Error bounds on the dipole moment μ_y of acetanilide

Acetanilide, C₈H₉NO, has the SMILES CC(=O)Nc1ccccc1, whose order numbers its heavy atoms. Its heavy atoms are held planar, with these (x, y, z) in Å and their images under x → −x: C1 (0, 0.48, −3.45), C2 (0, −0.31, −2.15), O3 (0, −1.53, −2.13), N4 (0, 0.48, −1.02), C5 (0, 0.10, 0.34), C6 (0, 1.13, 1.29), C7 (0, 0.84, 2.65), C8 (0, −0.49, 3.09), C9 (0, −1.51, 2.14), C10 (0, −1.23, 0.77), H on C1 (0, −0.22, −4.28), H on C1 (0.89, 1.12, −3.52). The other hydrogens lie on the outer bisectors, with N–H = 1.01 Å and C–H = 1.09 Å. π means odd in x. Ĥ is the Coulomb Hamiltonian of 8 of its 12 valence π electrons (64 electrons in all are frozen) in 8 orbitals: π₃² π₄² π₅² π₆² of Hartree–Fock (RHF) in 6-31G, and the lowest 4 of the 5 virtual π combinations closest to the STO-3G space. Its rounded integrals define a finite-basis problem, not the continuum one. Energies are in mEh, with totals counted from E(RHF) = −437.344 Eh. The Fock levels are π₃ −501 (23% on O3), π₄ −437, π₅ −337, π₆ −306 (27% on C8), π₇ 208 (27% on C2), π₈ 233 (27% on C7), π₉ 277 (30% on C2) and π₁₀ 462. Percentages are uncertified weights of orbitals on atoms and, below, of vectors in excitations i → a of the RHF determinant (only the largest are listed).

ψ is the lowest of 1764 ¹A′ states (in Cs), and A is the dipole moment μ_y, Σqy over all charges q, about the centre of nuclear charge (in D). Operators are projected on these states. Enclose ⟨A⟩ in ψ from the means E, a and standard deviations σ, Δ of Ĥ, A in trial states φ: configuration interaction truncated by excitation rank. A sharp floor under the second level may be used. Bounds are rounded outwards. Widths are taken from the printed bounds; other table entries, intermediate steps and diagnostics use unrounded values.

As an exception, ratios quoted in the text come from the printed numbers. Bounds on sin θ and the margin after ± are rounded up, and the worst-case cos θ down.

The one-electron matrix of A has the rounded eigenvalues −6.14, −4.9, −1.92, −0.75, 1.45, 4.34, 5.5, 6.37, and the frozen electrons add −0.48. Filling the unrounded ones from either end with 4 pairs gives A₋ = −27.9 ≤ A ≤ A₊ = 34.9. Shell by shell, RHF gives −0.479 (frozen electrons) + 2×0.923 (π₃) + 2×1.285 (π₄) + 2×0.112 (π₅) − 2×0.066 (π₆) ≈ 4.03. The determinant's Δ² = 2×2.99² (π₆ → π₈) + 2×2.59² (π₅ → π₇) + 2×1.85² (π₅ → π₉) + 2×1.59² (π₄ → π₉) + 2×1.56² (π₄ → π₇) + 2×1.38² (π₆ → π₉) + … ≈ 7.88², and its σ² = 246² is 11% π₅² → π₈², 8.4% π₅ π₆ → π₇ π₈ and 6.4% π₃ π₅ → π₈ π₁₀. The second ¹A′ level (42% π₆ → π₈), rounded down, is β = 166. A verified Cholesky factorization of Ĥ − β plus a rank-one term proves that only ψ lies below it (this step needs the whole matrix, and is not timed below).

Write ψ = φ cos θ + χ sin θ, with χ ⊥ φ. Any admixture of levels above β adds to the spread of φ's energy, so (Temple, Eckart) tan θ ≤ σ/(β − E), which for CISD is 86.12/(166 + 70.4): at worst, sin θ = 0.3423 and cos θ = 0.9395. If B ⪰ 0 has mean b in φ, Cauchy–Schwarz gives ⟨B⟩ ≥ ⟨ψ|B|φ⟩²/b ≥ (b cos θ − Δ sin θ)²/b for a positive bracket (Weinhold). Here a = 3.92 and Δ = 6.670. For B = A + 27.9 the bracket is 31.82×0.9395 − 6.670×0.3423 = 27.61, so ⟨A⟩ ≥ −27.9 + 27.61²/31.82 ≈ −4.0. For B = 34.9 − A the bracket is 30.98×0.9395 − 6.670×0.3423 = 26.82, so ⟨A⟩ ≤ 34.9 − 26.82²/30.98 ≈ 11.7. Without Δ, the bound a ± (A₊ − A₋) sin θ = 3.92 ± 21.5 is 2.7 times as wide.

The same steps for each trial state, with the milliseconds taken to find it, give:
φ | dimension | ms | E | σ | a | Δ | sin θ ≤ | lower | upper
RHF | 1 | <0.1 | 0.0 | 246 | 4.03 | 7.88 | 0.829 | −23.9 | 31.2
CISD | 153 | 2 | −70.4 | 86.1 | 3.92 | 6.67 | 0.343 | −4.0 | 11.7
CISDT | 569 | 19 | −71.3 | 80.1 | 3.91 | 6.62 | 0.320 | −3.3 | 11.0
CISDTQ | 1195 | 290 | −75.5 | 16.0 | 3.89 | 6.47 | 0.0660 | 2.9 | 4.9
CISDTQ5 | 1611 | 660 | −75.5 | 13.9 | 3.89 | 6.47 | 0.0575 | 3.0 | 4.8
CISDTQ56 | 1747 | 500 | −75.6 | 1.20 | 3.89 | 6.47 | 0.00498 | 3.82 | 3.96

The RHF value, 4.0298, is first excluded by CISDTQ56, and that proves that correlation in this space lowers ⟨A⟩ by 0.06 to 0.21 D. ⟨A⟩ is positive, as CISDTQ is the first to prove. The width at CISDTQ56 is 102% of 0.137, the distance from RHF's 4.030 to the uncertified true 3.893.

Diagonalization (uncertified) gives E₀ = −75.62 and ⟨A⟩ = 3.893, and locates the slack. For some of the trial states, the table compares the bound on sin θ that an exact E₀ would allow with the true value, and then shows what the error χ is made of and how much it changes ⟨A⟩:
φ | E − E₀ | Eckart's √((E − E₀)/(β − E₀)) | true sin θ | χ | unsigned cosine of χ and (A − a)φ | linear term, sin 2θ ⟨χ, Aφ⟩ | ⟨A⟩ − a
CISD | 5.2 | 0.15 | 0.066 | 69% quadruples | 0.026 | −0.023 | −0.023
CISDT | 4.3 | 0.14 | 0.058 | 88% quadruples | 0.021 | −0.016 | −0.017
CISDTQ | 0.11 | 0.022 | 0.0072 | 67% 6-fold excitations | 0.016 | −0.0015 | −0.0016
CISDTQ5 | 0.081 | 0.019 | 0.0060 | 96% 6-fold excitations | 0.0077 | −0.00060 | −0.00063
CISDTQ56 | 0.00043 | 0.0014 | 0.00036 | 89% 8-fold excitations | 0.0025 | −1.2×10⁻⁵ | −1.2×10⁻⁵

At CISDT, the bound on sin θ is 5.5 times the truth: it allows for an error only 242 above E₀, while the root-mean-square excitation is 1380. For CISDT, (A − a)φ is 90% singles and χ mainly quadruples, and taking the two as parallel overstates the linear term 48-fold.

With CISDTQ56's sin θ ≤ 0.00498, other observables are bounded too:
observable | range | RHF | a | Δ | lower | upper
electron repulsion, Σ1/r_ij over pairs of the 8 active electrons (in Eh) | [5.58, 8.64] | 6.1004 | 5.9622 | 0.234 | 5.9598 | 5.9646
kinetic energy, ½Σp² over the 8 active electrons (in Eh) | [9.65, 18.73] | 10.274 | 10.446 | 0.883 | 10.437 | 10.456